# Superexchange as a rigorous lower bound: 5 electrons in 5 orbitals of the radical CC(=O)C=[N] with its O–C2–C4–N dihedral at 120°

The radical C₃H₄NO (SMILES CC(=O)C=[N], with its heavy atoms numbered from the left), turned about its C2–C4 bond so that the dihedral O–C2–C4–N is 120° (from 142°). Bond lengths in Å: C2–O 1.19; C4–N 1.21. We keep 5 electrons in 5 atom-centred combinations of ROHF/6-31G orbitals of the doublet, and freeze the other 32. They are 1 = p(C2), 2 = p(O), 3 = p(C4), 4 = p(N), 5 = p′(N). Only the Coulomb integrals (pp|qq) and the larger exchange integrals (pq|pq) are kept, and the mean field of the others is included in h.

H = Σ h_pq E_pq + ½ Σ (pq|rs) (E_pq E_rs − δ_qr E_ps), where E_pq = a†_p↑ a_q↑ + a†_p↓ a_q↓. It is defined by these rounded integrals, in units of 10 millihartree, with h_pq = h_qp and (pq|rs) = (qp|rs) = (rs|pq). Any others are zero.
h11 = −149, h22 = −162, h33 = −162, h44 = −182, h55 = −181, h12 = −19, h13 = −6, h15 = −1, h23 = 1, h25 = 1, h34 = −18
(11|11) = 65, (11|22) = 37, (11|33) = 30, (11|44) = 21, (11|55) = 23, (22|22) = 81, (22|33) = 21, (22|44) = 16, (22|55) = 17, (33|33) = 63, (33|44) = 36, (33|55) = 35, (44|44) = 74, (44|55) = 60, (55|55) = 62
(45|45) = 3

Proved bounds are rounded outwards, and the gaps between them come from the printed numbers. Means, estimates and other approximate numbers below are rounded one at a time, so a list of them can miss its exact total in the last digit, and one that shows as zero may just be small. The bounds and gains that are used to compare choices come from unrounded coefficients, so a proof with rounded ones can differ from them. Choices that are combined are tuned again together, so their gains do not simply add.

The aim is to bound the lowest energy E of 5 electrons from below, starting from the limit of weak hopping. Write n_p = E_pp, T_pq = E_pq + E_qp and S_p for the spin in orbital p, with numbers in place of subscripts, as in T12.

## Charges, spins and hops

An exchange integral K = (pq|pq) contributes −2K S_p·S_q − ½ K n_p n_q, and also moves a pair between the occupations (n_p, n_q) = (2, 0) and (0, 2) with the amplitude K. Adding K to the energy of each of those two makes that pair hopping a square. Dropping these squares leaves
H ≥ D − 19 T12 − 6 T13 − T15 + T23 + T25 − 18 T34 − 6 S4·S5,
where D depends only on the occupations. It is Σ h_pp n_p, plus (pp|pp) for each doubly occupied orbital, plus ((pp|qq) − ½ K) n_p n_q for each p < q, less K where they hold (2, 0) or (0, 2).

Writing the occupations of orbitals 1 to 5 in a row, D is lowest for 11111, where it is −541.5. If the hops t T_pq between two singly occupied orbitals lead to occupations that are higher by Δ and Δ′, second-order perturbation theory lowers their singlet by J ≈ 2t²/Δ + 2t²/Δ′. That is Anderson's superexchange, which is an estimate and not a bound.

| hop | t | rise in D | estimated J |
| --- | --- | --- | --- |
| T12 | −19 | 61 (to 20111), 11 (to 02111) | 77.47 |
| T13 | −6 | 37 (to 21011), 31 (to 01211) | 4.27 |
| T15 | −1 | 51.5 (to 21110), 29.5 (to 01112) | 0.11 |
| T23 | 1 | 29 (to 12011), 73 (to 10211) | 0.10 |
| T25 | 1 | 40.5 (to 12110), 68.5 (to 10112) | 0.08 |
| T34 | −18 | 37.5 (to 11201), 27.5 (to 11021) | 40.84 |

## A trial state

H is small enough to diagonalize numerically, so we use the ground state to choose the total spin and up to six ways to pair the spins. Start from a spin state Φ with the occupations 11111, creating the electrons in the order of their orbitals. A bracket [pq] means that the spins of p and q are ↑↓ − ↓↑, and any other lone spin is up. Then mix in the hops, with amplitudes that are tuned between 0 and twice the estimate −t/Δ, and rounded:
Φ = 10[12][34] + [12][35]
X = 0.22 E12 + 0.64 E21 + 0.12 E13 + 0.1 E31 + 0.02 E15 − 0.07 E23 − 0.04 E25 + 0.34 E34 + 0.39 E43
ψ = (1 + X + X²/2) Φ
Summing exactly over its determinants gives, for the main couplings and hops,
⟨S1·S2⟩ ≈ −0.50, ⟨S3·S4⟩ ≈ −0.57
⟨T12⟩ ≈ 1.64, ⟨T13⟩ ≈ 0.17, ⟨T34⟩ ≈ 1.64
The hops contribute −61.876 to its energy and the rest of H −528.789, both rounded up, so E ≤ −590.66.

## Completing the square on each hop

When orbitals p and q hold two electrons, T_pq connects only their singlet |s⟩ to |20⟩ and |02⟩, each with the amplitude √2. For any α, α′ > 0 take the vectors x = α|20⟩ + √2 t|s⟩ and y = α′|02⟩ + √2 t|s⟩. The nonnegative operator xx†/α + yy†/α′ is then that part of t T_pq, plus α|20⟩⟨20| + α′|02⟩⟨02| + J|s⟩⟨s|. When they hold one or three electrons, T_pq has the eigenvalues ±1, so t T_pq + |t| ≥ 0. Altogether,
t T_pq ≥ −F(n_p, n_q) − J |s⟩⟨s|, with J = 2t²/α + 2t²/α′,
where F(2, 0) = α, F(0, 2) = α′, F = |t| when n_p + n_q is odd, and F = 0 otherwise. On singly occupied orbitals |s⟩⟨s| = ¼ − S_p·S_q.

A larger α gives a smaller J, but it is taken from the energy of the ionic occupations, which mustn't sink below the rest. So α can be about Δ, less |t| for each other hop that the transfer leaves with an odd number of electrons, plus the spin energy that the transfer destroys. Occupations with two transfers limit the sum of two α, and at a fixed sum, Σ t²/α is least with each α in proportion to |t|. These values were tuned numerically, and each J is rounded up. To allow for rounding, the tuning for a proof keeps 1.5 millihartree to spare on all the occupations but those of Φ.

| hop | Σ of the sizes of the other hops at its ends | α | α′ | J |
| --- | --- | --- | --- | --- |
| T12 | 9 | 78 | 35 | 29.89 |
| T13 | 39 | 13 | 9.5 | 13.12 |
| T15 | 26 | 18 | 3.5 | 0.69 |
| T23 | 44 | 7.6 | 24 | 0.35 |
| T25 | 21 | 12 | 20 | 0.27 |
| T34 | 7 | 56 | 49 | 24.8 |

Now H is at least D − Σ F plus spin terms. These are −J/4 for each hop whose orbitals are both singly occupied, and the Heisenberg model
29.89 S1·S2 + 13.12 S1·S3 + 0.69 S1·S5 + 0.35 S2·S3 + 0.27 S2·S5 + 24.8 S3·S4 − 6 S4·S5

## Bounding the spins

Each S_p·S_q lies between −¾ and ¼, which gives about −53.34. But a spin can't satisfy all its couplings at once, so split the model into clusters and bound each whole. Three spins with the couplings a, b and c have their lowest doublet at −(a + b + c)/4 − ½ √(a² + b² + c² − ab − bc − ca), because adding (a + b + c)/4 leaves an operator whose square is constant on doublets. The formula for three spins also gives the lowest singlet of four spins, with a, b, c = J12 + J34, J13 + J24, J14 + J23 in terms of their couplings. Every level of four spins that isn't a singlet appears among the four states with one spin down.

The α were tuned for the clusters 1345 and 1235, which came from an earlier search like the one below, but with the estimated J. Now search again with the tuned J, among the five connected sets of four spins.

| cluster of spins | its couplings, bounded separately | their mean in ψ | their lowest eigenvalue |
| --- | --- | --- | --- |
| 1234 | −51.12 | −29.09 | −41.65 |
| 1235 | −33.24 | −15.08 | −23.69 |
| 1245 | −24.64 | −15.31 | −23.92 |
| 1345 | −30.46 | −14.33 | −20.75 |
| 2345 | −20.57 | −14.29 | −19.02 |

The cluster 1345 gains the most. The table has at most the nine best, and only those are tried below. Clusters that overlap must share the couplings that they have in common, and the best shares are found numerically.
A further cluster would now gain: 1234, 1.55; 1235, 1.72; 1245, 0.48; 2345, 0.30. Add 1235.
A further cluster would now gain: 1234, 0.00; 1245, 0.00; 2345, 0.00. That is too little, so stop there.

- 5.6 S1·S3 + 0.69 S1·S5 + 24.8 S3·S4 − 6 S4·S5 has a, b, c = −0.4, 0, 25.49, so the lowest singlet is near −19.12, the lowest state with one spin down near −19.10 and the state with all spins up near 6.27. It is at least −19.12.
- 29.89 S1·S2 + 7.52 S1·S3 + 0.35 S2·S3 + 0.27 S2·S5 has a, b, c = 29.89, 7.79, 0.35, so the lowest singlet is near −22.81, the lowest state with one spin down near −22.77 and the state with all spins up near 9.51. It is at least −22.82.

These add up to −41.94, and the lowest eigenvalue of their sum is about −41.89 (computed). With −J/4 for each hop between lone spins, summed and rounded down, the spin terms in 11111 are at least −41.94 − 17.28 = −59.22.

## Checking the occupations

An empty or doubly occupied orbital has no spin, so it drops out of its clusters, and what is left of each is bounded in the same way, rounding down. What remains is a classical problem: to find the lowest total among the 51 ways to occupy the orbitals. The closest contenders are these.

| occupations | D − D(11111) | Σ F | spin terms, at least | total |
| --- | --- | --- | --- | --- |
| 11111 | 0 | 0 | −59.22 | −59.22 |
| 02111 | 11 | 44 | −25.05 | −58.05 |
| 11021 | 27.5 | 56 | −30.66 | −59.16 |
| 01202 | 31.5 | 90 | 0 | −58.5 |
| 12020 | 36.5 | 94.6 | 0 | −58.1 |
| 21020 | 43.5 | 101 | 0 | −57.5 |
| 02201 | 44.5 | 102.5 | 0 | −58 |
| 20102 | 65.5 | 123 | 0 | −57.5 |
| 20021 | 84.5 | 142 | 0 | −57.5 |
| 20201 | 102.5 | 160 | 0 | −57.5 |

The other 41 have totals of at least −56.16. Hence E ≥ −541.5 − 59.22 = −600.72.

The lower bound is at most 10.06 below the upper bound. Evaluating each nonnegative part in ψ shows where that slack lies.

| part | slack |
| --- | --- |
| the squares for T12 | 1.66 |
| the squares for T13 | 3.37 |
| the squares for T34 | 1.45 |
| the squares for the weaker hops | 1.68 |
| the squares for pair hopping | 0.00 |
| the bounds on the spin terms | 0.42 |
| occupations whose total isn't the lowest | 1.46 |
| rounding of the total and of the rows above | 0.02 |

## Letting α depend on the other orbitals

A transfer can cost much less once other electrons have moved, and a single α has to respect the cheapest case. The least rise in D for each of the main hops between lone spins, first from 11111 and then from any occupations with one electron at each of its ends, is: T12, 11 and 7; T13, 31 and 0; T15, 29.5 and −31; T23, 29 and 2; T25, 40.5 and −19; T34, 27.5 and −8.

The other orbitals' occupations commute with T_pq, so its squares may depend on them. When they differ from those in 11111, use other values β and β′ in place of α and α′. The singlet then costs 2t²/β + 2t²/β′, and any excess over J, rounded up, becomes F(1, 1).

With everything optimized again and nothing rounded, and the shares fitted to all the occupations and not just to 11111, the bound would be about −600.15 without any β. From there, using β for one hop would gain (computed, not proved): T12, 0.45; T13, 1.33; T15, 0.00; T23, 0.03; T25, 0.01; T34, 0.34. Doing it for all of these would gain 1.84. A hop can help with others though not alone, so start from all of them, and leave out each in turn, smallest gain first, if nine tenths of that total remains. Do it for T12, T13 and T34.

| hop | α | α′ | J | β, β′ and F(1, 1) |
| --- | --- | --- | --- | --- |
| T12 | 83 | 33 | 30.58 | 63, 38, 0 |
| T13 | 53 | 47 | 2.9 | 15, 9.8, 9.25 |
| T15 | 11 | 7.1 | 0.47 | none |
| T23 | 5.7 | 21 | 0.45 | none |
| T25 | 9.2 | 33 | 0.28 | none |
| T34 | 56 | 46 | 25.66 | 50, 52, 0 |

The clusters become
- 1.2 S1·S3 + 0.1 S1·S5 + 25.66 S3·S4 − 6 S4·S5 has a, b, c = −4.8, 0, 25.76, so the lowest singlet is near −19.47, the lowest state with one spin down near −19.49 and the state with all spins up near 5.24. It is at least −19.5.
- 30.58 S1·S2 + 1.7 S1·S3 + 0.37 S1·S5 + 0.45 S2·S3 + 0.28 S2·S5 has a, b, c = 30.58, 1.98, 0.82, so the lowest singlet is near −22.94, the lowest state with one spin down near −22.95 and the state with all spins up near 8.35. It is at least −22.95.

With −J/4 for each hop between lone spins, summed and rounded down, the spin terms in 11111 are at least −42.45 − 15.09 = −57.54.

| occupations | D − D(11111) | Σ F | spin terms, at least | total |
| --- | --- | --- | --- | --- |
| 11111 | 0 | 0 | −57.54 | −57.54 |
| 11102 | 3.5 | 29.25 | −32.34 | −58.09 |
| 02111 | 11 | 42 | −25.9 | −56.9 |
| 02102 | 13.5 | 70.1 | 0 | −56.6 |
| 11021 | 27.5 | 53 | −30.86 | −56.36 |
| 01211 | 31 | 86 | −1.78 | −56.78 |
| 01202 | 31.5 | 87.9 | 0 | −56.4 |
| 12020 | 36.5 | 92.9 | 0 | −56.4 |
| 21011 | 37 | 92 | −1.78 | −56.78 |
| 20111 | 61 | 92 | −25.9 | −56.9 |

The other 41 have totals of at least −56.36. Hence E ≥ −541.5 − 58.09 = −599.59.

The lower bound is at most 8.93 below the upper bound. Evaluating each nonnegative part in ψ shows where that slack lies.

| part | slack |
| --- | --- |
| the squares for T12 | 1.98 |
| the squares for T13 | 2.10 |
| the squares for T34 | 1.80 |
| the squares for the weaker hops | 1.53 |
| the squares for pair hopping | 0.00 |
| the bounds on the spin terms | 0.05 |
| occupations whose total isn't the lowest | 1.47 |

## Result

So −599.59 ≤ E ≤ −590.66 is proved for this Hamiltonian. The window is 8.93 wide (about 89 millihartree). Diagonalizing in floating point gives E ≈ −592.86, which isn't part of the proof.

# The same method for 5 electrons in 5 orbitals of the radical CC(=O)C=[N] with its O–C2–C4–N dihedral at 90°

The radical C₃H₄NO (SMILES CC(=O)C=[N], with its heavy atoms numbered from the left), turned about its C2–C4 bond so that the dihedral O–C2–C4–N is 90° (from 142°). Bond lengths in Å: C2–O 1.19; C4–N 1.22. We keep 5 electrons in 5 atom-centred combinations of ROHF/6-31G orbitals of the doublet, and freeze the other 32. They are 1 = p(C2), 2 = p(O), 3 = p(C4), 4 = p(N), 5 = p′(N). Only the Coulomb integrals (pp|qq) and the larger exchange integrals (pq|pq) are kept, and the mean field of the others is included in h.

H = Σ h_pq E_pq + ½ Σ (pq|rs) (E_pq E_rs − δ_qr E_ps), where E_pq = a†_p↑ a_q↑ + a†_p↓ a_q↓. It is defined by these rounded integrals, in units of 10 millihartree, with h_pq = h_qp and (pq|rs) = (qp|rs) = (rs|pq). Any others are zero.
h11 = −149, h22 = −163, h33 = −162, h44 = −183, h55 = −182, h12 = −19, h15 = −1, h34 = −18
(11|11) = 64, (11|22) = 37, (11|33) = 30, (11|44) = 21, (11|55) = 23, (22|22) = 81, (22|33) = 21, (22|44) = 16, (22|55) = 18, (33|33) = 63, (33|44) = 36, (33|55) = 35, (44|44) = 74, (44|55) = 60, (55|55) = 62
(45|45) = 3

The aim is to bound the lowest energy E of 5 electrons from below, starting from the limit of weak hopping.

## Charges, spins and hops

An exchange integral K = (pq|pq) contributes −2K S_p·S_q − ½ K n_p n_q, and also moves a pair between the occupations (n_p, n_q) = (2, 0) and (0, 2) with the amplitude K. Adding K to the energy of each of those two makes that pair hopping a square. Dropping these squares leaves
H ≥ D − 19 T12 − T15 − 18 T34 − 6 S4·S5,
where D depends only on the occupations. It is Σ h_pp n_p, plus (pp|pp) for each doubly occupied orbital, plus ((pp|qq) − ½ K) n_p n_q for each p < q, less K where they hold (2, 0) or (0, 2).

Writing the occupations of orbitals 1 to 5 in a row, D is lowest for 11111, where it is −543.5.

| hop | t | rise in D | estimated J |
| --- | --- | --- | --- |
| T12 | −19 | 60 (to 20111), 11 (to 02111) | 77.67 |
| T15 | −1 | 50.5 (to 21110), 29.5 (to 01112) | 0.11 |
| T34 | −18 | 38.5 (to 11201), 26.5 (to 11021) | 41.28 |

## A trial state

H is small enough to diagonalize numerically, so we use the ground state to choose the total spin and up to six ways to pair the spins. Start from a spin state Φ with the occupations 11111, creating the electrons in the order of their orbitals. A bracket [pq] means that the spins of p and q are ↑↓ − ↓↑, and any other lone spin is up. Then mix in the hops, with amplitudes that are tuned between 0 and twice the estimate −t/Δ, and rounded:
Φ = 10[12][34] + [12][35]
X = 0.23 E12 + 0.64 E21 + 0.02 E15 + 0.02 E51 + 0.34 E34 + 0.41 E43
ψ = (1 + X + X²/2) Φ
Summing exactly over its determinants gives, for the main couplings and hops,
⟨S1·S2⟩ ≈ −0.51, ⟨S3·S4⟩ ≈ −0.56
⟨T12⟩ ≈ 1.66, ⟨T34⟩ ≈ 1.66
The hops contribute −61.44 to its energy and the rest of H −530.73, both rounded up, so E ≤ −592.17.

## Completing the square on each hop

These values were tuned numerically, and each J is rounded up.

| hop | Σ of the sizes of the other hops at its ends | α | α′ | J |
| --- | --- | --- | --- | --- |
| T12 | 1 | 82 | 37 | 28.32 |
| T15 | 19 | 19 | 6.7 | 0.41 |
| T34 | 0 | 58 | 50 | 24.14 |

Now H is at least D − Σ F plus spin terms. These are −J/4 for each hop whose orbitals are both singly occupied, and the Heisenberg model
28.32 S1·S2 + 0.41 S1·S5 + 24.14 S3·S4 − 6 S4·S5

## Bounding the spins

Each S_p·S_q lies between −¾ and ¼, which gives about −41.15. But a spin can't satisfy all its couplings at once, so split the model into clusters and bound each whole.

The α were tuned for the clusters 1345 and 1245, which came from an earlier search like the one below, but with the estimated J. Now search again with the tuned J, among the two connected sets of four spins.

| cluster of spins | its couplings, bounded separately | their mean in ψ | their lowest eigenvalue |
| --- | --- | --- | --- |
| 1245 | −23.05 | −14.65 | −22.74 |
| 1345 | −19.91 | −13.90 | −18.66 |

The cluster 1345 gains the most. The table has at most the nine best, and only those are tried below.
A further cluster would now gain: 1245, 0.30. That is too little, so stop there.

- 0.41 S1·S5 + 24.14 S3·S4 − 6 S4·S5 has a, b, c = −6, 0, 24.55, so the lowest singlet is near −18.66, the lowest state with one spin down near −18.25 and the state with all spins up near 4.64. It is at least −18.66.
- 28.32 S1·S2 ≥ −21.24

These add up to −39.9, and the lowest eigenvalue of their sum is about −39.59 (computed). With −J/4 for each hop between lone spins, summed and rounded down, the spin terms in 11111 are at least −39.9 − 13.22 = −53.12.

## Checking the occupations

What remains is a classical problem: to find the lowest total among the 51 ways to occupy the orbitals. The closest contenders are these.

| occupations | D − D(11111) | Σ F | spin terms, at least | total |
| --- | --- | --- | --- | --- |
| 11111 | 0 | 0 | −53.12 | −53.12 |
| 02111 | 11 | 38 | −24.4 | −51.4 |
| 11021 | 26.5 | 50 | −28.74 | −52.24 |
| 01202 | 32.5 | 83.7 | 0 | −51.2 |
| 02201 | 45.5 | 96 | 0 | −50.5 |
| 20120 | 68.5 | 119 | 0 | −50.5 |
| 20021 | 82.5 | 133 | 0 | −50.5 |

The other 44 have totals of at least −48.24. Hence E ≥ −543.5 − 53.12 = −596.62.

The lower bound is at most 4.45 below the upper bound.

| part | slack |
| --- | --- |
| the squares for T12 | 1.27 |
| the squares for T15 | 0.37 |
| the squares for T34 | 1.19 |
| the squares for pair hopping | 0.00 |
| the bounds on the spin terms | 0.23 |
| occupations whose total isn't the lowest | 1.39 |

## Letting α depend on the other orbitals

The least rise in D for each of the main hops between lone spins, first from 11111 and then from any occupations with one electron at each of its ends, is: T12, 11 and 7; T15, 29.5 and −30; T34, 26.5 and −9.

The other orbitals' occupations commute with T_pq, so its squares may depend on them. When they differ from those in 11111, use other values β and β′ in place of α and α′.

With everything optimized again and nothing rounded, the bound would be about −595.66 without any β. From there, using β for one hop would gain (computed, not proved): T12, 0.19; T15, 0.15; T34, 0.31. Doing it for all of these would gain 0.79. A hop can help with others though not alone, so start from all of them, and leave out each in turn, smallest gain first, if nine tenths of that total remains. Do it for T12, T15 and T34.

| hop | α | α′ | J | β, β′ and F(1, 1) |
| --- | --- | --- | --- | --- |
| T12 | 86 | 37 | 27.91 | 79, 38, 0.23 |
| T15 | 59 | 38 | 0.09 | 20, 7.8, 0.27 |
| T34 | 61 | 49 | 23.85 | 56, 52, 0.19 |

The clusters become
- 0.09 S1·S5 + 23.85 S3·S4 − 6 S4·S5 has a, b, c = −6, 0, 23.94, so the lowest singlet is near −18.20, the lowest state with one spin down near −18.11 and the state with all spins up near 4.49. It is at least −18.21.
- 27.91 S1·S2 ≥ −20.94

With −J/4 for each hop between lone spins, summed and rounded down, the spin terms in 11111 are at least −39.15 − 12.97 = −52.12.

| occupations | D − D(11111) | Σ F | spin terms, at least | total |
| --- | --- | --- | --- | --- |
| 11111 | 0 | 0 | −52.12 | −52.12 |
| 02111 | 11 | 38.19 | −24.11 | −51.3 |
| 11021 | 26.5 | 49.5 | −28.01 | −51.01 |
| 01112 | 29.5 | 57.19 | −23.86 | −51.55 |
| 01202 | 32.5 | 82.8 | 0 | −50.3 |
| 11201 | 38.5 | 61.5 | −28.01 | −51.01 |
| 21020 and one more with the same numbers | 41.5 | 91 | 0 | −49.5 |
| 02201 | 45.5 | 95 | 0 | −49.5 |
| 21110 | 50.5 | 78.19 | −23.86 | −51.55 |
| 20111 | 60 | 87.19 | −24.11 | −51.3 |

The other 40 have totals of at least −49.5. Hence E ≥ −543.5 − 52.12 = −595.62.

The lower bound is at most 3.45 below the upper bound.

| part | slack |
| --- | --- |
| the squares for T12 | 1.18 |
| the squares for T15 | 0.35 |
| the squares for T34 | 1.13 |
| the squares for pair hopping | 0.00 |
| the bounds on the spin terms | 0.07 |
| occupations whose total isn't the lowest | 0.70 |
| rounding of the total and of the rows above | 0.02 |

## Result

So −595.62 ≤ E ≤ −592.17 is proved for this Hamiltonian. The window is 3.45 wide (about 35 millihartree). Diagonalizing in floating point gives E ≈ −594.28, which isn't part of the proof.

# The same method for the π and unpaired electrons of the radical CC(=O)C=[N] with its O–C2–C4–N dihedral at 0°

The radical C₃H₄NO (SMILES CC(=O)C=[N], with its heavy atoms numbered from the left), turned about its C2–C4 bond so that the dihedral O–C2–C4–N is 0° (from 142°). Bond lengths in Å: C2–O 1.19; C4–N 1.22. We keep 5 electrons in 5 atom-centred combinations of ROHF/6-31G orbitals of the doublet, and freeze the other 32. They are 1 = p(C2), 2 = p(O), 3 = p(C4), 4 = p(N), 5 = p′(N). Only the Coulomb integrals (pp|qq) and the larger exchange integrals (pq|pq) are kept, and the mean field of the others is included in h.

H = Σ h_pq E_pq + ½ Σ (pq|rs) (E_pq E_rs − δ_qr E_ps), where E_pq = a†_p↑ a_q↑ + a†_p↓ a_q↓. It is defined by these rounded integrals, in units of 10 millihartree, with h_pq = h_qp and (pq|rs) = (qp|rs) = (rs|pq). Any others are zero.
h11 = −150, h22 = −166, h33 = −163, h44 = −184, h55 = −184, h12 = −18, h13 = −11, h14 = 1, h23 = 2, h24 = −1, h34 = −18
(11|11) = 65, (11|22) = 37, (11|33) = 30, (11|44) = 21, (11|55) = 23, (22|22) = 82, (22|33) = 21, (22|44) = 18, (22|55) = 19, (33|33) = 63, (33|44) = 36, (33|55) = 35, (44|44) = 74, (44|55) = 61, (55|55) = 62
(45|45) = 3

The aim is to bound the lowest energy E of 5 electrons from below, starting from the limit of weak hopping.

## Charges, spins and hops

An exchange integral K = (pq|pq) contributes −2K S_p·S_q − ½ K n_p n_q, and also moves a pair between the occupations (n_p, n_q) = (2, 0) and (0, 2) with the amplitude K. Adding K to the energy of each of those two makes that pair hopping a square. Dropping these squares leaves
H ≥ D − 18 T12 − 11 T13 + T14 + 2 T23 − T24 − 18 T34 − 6 S4·S5,
where D depends only on the occupations. It is Σ h_pp n_p, plus (pp|pp) for each doubly occupied orbital, plus ((pp|qq) − ½ K) n_p n_q for each p < q, less K where they hold (2, 0) or (0, 2).

Writing the occupations of orbitals 1 to 5 in a row, D is lowest for 11111, where it is −547.5.

| hop | t | rise in D | estimated J |
| --- | --- | --- | --- |
| T12 | −18 | 60 (to 20111), 13 (to 02111) | 60.65 |
| T13 | −11 | 37 (to 21011), 31 (to 01211) | 14.35 |
| T14 | 1 | 54.5 (to 21101), 42.5 (to 01121) | 0.08 |
| T23 | 2 | 31 (to 12011), 72 (to 10211) | 0.37 |
| T24 | −1 | 42.5 (to 12101), 77.5 (to 10121) | 0.07 |
| T34 | −18 | 35.5 (to 11201), 29.5 (to 11021) | 40.22 |

## A trial state

H is small enough to diagonalize numerically, so we use the ground state to choose the total spin and up to six ways to pair the spins. Start from a spin state Φ with the occupations 11111, creating the electrons in the order of their orbitals. A bracket [pq] means that the spins of p and q are ↑↓ − ↓↑, and any other lone spin is up. Then mix in the hops, with amplitudes that are tuned between 0 and twice the estimate −t/Δ, and rounded:
Φ = 10[12][34] + 2[12][35] + [13][24]
X = 0.22 E12 + 0.61 E21 + 0.19 E13 + 0.15 E31 − 0.05 E41 − 0.13 E23 + 0.37 E34 + 0.37 E43
ψ = (1 + X + X²/2) Φ
Summing exactly over its determinants gives, for the main couplings and hops,
⟨S1·S2⟩ ≈ −0.51, ⟨S1·S3⟩ ≈ −0.03, ⟨S3·S4⟩ ≈ −0.55
⟨T12⟩ ≈ 1.61, ⟨T13⟩ ≈ 0.32, ⟨T34⟩ ≈ 1.61
The hops contribute −61.262 to its energy and the rest of H −534.298, both rounded up, so E ≤ −595.56.

## Completing the square on each hop

These values were tuned numerically, and each J is rounded up.

| hop | Σ of the sizes of the other hops at its ends | α | α′ | J |
| --- | --- | --- | --- | --- |
| T12 | 15 | 67 | 34 | 28.74 |
| T13 | 39 | 27 | 19 | 21.7 |
| T14 | 48 | 15 | 9.1 | 0.36 |
| T23 | 48 | 18 | 31 | 0.71 |
| T24 | 39 | 1.7 | 2.4 | 2.01 |
| T34 | 15 | 50 | 49 | 26.19 |

Now H is at least D − Σ F plus spin terms. These are −J/4 for each hop whose orbitals are both singly occupied, and the Heisenberg model
28.74 S1·S2 + 21.7 S1·S3 + 0.36 S1·S4 + 0.71 S2·S3 + 2.01 S2·S4 + 26.19 S3·S4 − 6 S4·S5

## Bounding the spins

Each S_p·S_q lies between −¾ and ¼, which gives about −61.28. But a spin can't satisfy all its couplings at once, so split the model into clusters and bound each whole.

The α were tuned for the clusters 1234 and 1345, which came from an earlier search like the one below, but with the estimated J. Now search again with the tuned J, among the four connected sets of four spins.

| cluster of spins | its couplings, bounded separately | their mean in ψ | their lowest eigenvalue |
| --- | --- | --- | --- |
| 1234 | −59.78 | −29.66 | −43.35 |
| 1245 | −24.83 | −15.12 | −23.07 |
| 1345 | −37.69 | −15.50 | −24.96 |
| 2345 | −23.18 | −14.85 | −20.00 |

The cluster 1234 gains the most. The table has at most the nine best, and only those are tried below.
A further cluster would now gain: 1245, 0.08; 1345, 0.96; 2345, 0.49. That is too little, so stop there.

- 28.74 S1·S2 + 21.7 S1·S3 + 0.36 S1·S4 + 0.71 S2·S3 + 2.01 S2·S4 + 26.19 S3·S4 has a, b, c = 54.93, 23.71, 1.07, so the lowest singlet is near −43.35, the lowest state with one spin down near −22.70 and the state with all spins up near 19.93. It is at least −43.35.
- −6 S4·S5 ≥ −1.5

These add up to −44.85, and the lowest eigenvalue of their sum is about −43.60 (computed). With −J/4 for each hop between lone spins, summed and rounded down, the spin terms in 11111 are at least −44.85 − 19.93 = −64.78.

## Checking the occupations

What remains is a classical problem: to find the lowest total among the 51 ways to occupy the orbitals. The closest contenders are these.

| occupations | D − D(11111) | Σ F | spin terms, at least | total |
| --- | --- | --- | --- | --- |
| 11111 | 0 | 0 | −64.78 | −64.78 |
| 02111 | 13 | 49 | −27.7 | −63.7 |
| 11021 | 29.5 | 64 | −28.75 | −63.25 |
| 02201 | 42.5 | 104.7 | 0 | −62.2 |
| 02021 | 48.5 | 110.1 | 0 | −61.6 |
| 20021 | 83.5 | 145.4 | 0 | −61.9 |
| 20201 | 101.5 | 163 | 0 | −61.5 |

The other 44 have totals of at least −60.5. Hence E ≥ −547.5 − 64.78 = −612.28.

The lower bound is at most 16.72 below the upper bound.

| part | slack |
| --- | --- |
| the squares for T12 | 2.09 |
| the squares for T13 | 5.13 |
| the squares for T34 | 1.90 |
| the squares for the weaker hops | 3.80 |
| the squares for pair hopping | 0.00 |
| the bounds on the spin terms | 1.61 |
| occupations whose total isn't the lowest | 2.20 |
| rounding of the total and of the rows above | −0.01 |

## Letting α depend on the other orbitals

The least rise in D for each of the main hops between lone spins, first from 11111 and then from any occupations with one electron at each of its ends, is: T12, 13 and 7; T13, 31 and 0; T14, 42.5 and −16; T23, 31 and 6; T24, 42.5 and −17; T34, 29.5 and −7.

The other orbitals' occupations commute with T_pq, so its squares may depend on them. When they differ from those in 11111, use other values β and β′ in place of α and α′.

With everything optimized again and nothing rounded, the bound would be about −611.31 without any β. From there, using β for one hop would gain (computed, not proved): T12, 1.00; T13, 1.91; T14, 0.02; T23, 0.03; T24, 0.86; T34, 0.64. Doing it for all of these would gain 3.08. A hop can help with others though not alone, so start from all of them, and leave out each in turn, smallest gain first, if nine tenths of that total remains. Do it for T12, T13 and T24.

| hop | α | α′ | J | β, β′ and F(1, 1) |
| --- | --- | --- | --- | --- |
| T12 | 77 | 30 | 30.02 | 64, 33, 0 |
| T13 | 42 | 36 | 12.49 | 33, 17, 9.08 |
| T14 | 13 | 8.9 | 0.38 | none |
| T23 | 20 | 32 | 0.65 | none |
| T24 | 43 | 78 | 0.08 | 0.2, 0.38, 15.19 |
| T34 | 52 | 46 | 26.55 | none |

The clusters become
- 30.02 S1·S2 + 12.49 S1·S3 + 0.38 S1·S4 + 0.65 S2·S3 + 0.08 S2·S4 + 26.55 S3·S4 has a, b, c = 56.57, 12.57, 1.03, so the lowest singlet is near −42.92, the lowest state with one spin down near −18.72 and the state with all spins up near 17.54. It is at least −42.93.
- −6 S4·S5 ≥ −1.5

With −J/4 for each hop between lone spins, summed and rounded down, the spin terms in 11111 are at least −44.43 − 17.55 = −61.98.

| occupations | D − D(11111) | Σ F | spin terms, at least | total |
| --- | --- | --- | --- | --- |
| 11111 | 0 | 0 | −61.98 | −61.98 |
| 11102 | 1.5 | 29.08 | −34.38 | −61.96 |
| 02111 | 13 | 45 | −28.06 | −60.06 |
| 11021 | 29.5 | 61 | −30.03 | −61.53 |
| 01202 | 29.5 | 90 | 0 | −60.5 |
| 01211 | 31 | 90.19 | −1.58 | −60.77 |
| 11201 | 35.5 | 67 | −30.03 | −61.53 |
| 21011 | 37 | 96.19 | −1.58 | −60.77 |
| 12101 | 42.5 | 91.08 | −12.5 | −61.08 |
| 10121 | 77.5 | 126.08 | −12.5 | −61.08 |

The other 41 have totals of at least −60.06. Hence E ≥ −547.5 − 61.98 = −609.48.

The lower bound is at most 13.92 below the upper bound.

| part | slack |
| --- | --- |
| the squares for T12 | 2.37 |
| the squares for T13 | 3.68 |
| the squares for T34 | 2.05 |
| the squares for the weaker hops | 3.66 |
| the squares for pair hopping | 0.00 |
| the bounds on the spin terms | 1.06 |
| occupations whose total isn't the lowest | 1.10 |

## Result

So −609.48 ≤ E ≤ −595.56 is proved for this Hamiltonian. The window is 13.92 wide (about 139 millihartree). Diagonalizing in floating point gives E ≈ −597.69, which isn't part of the proof.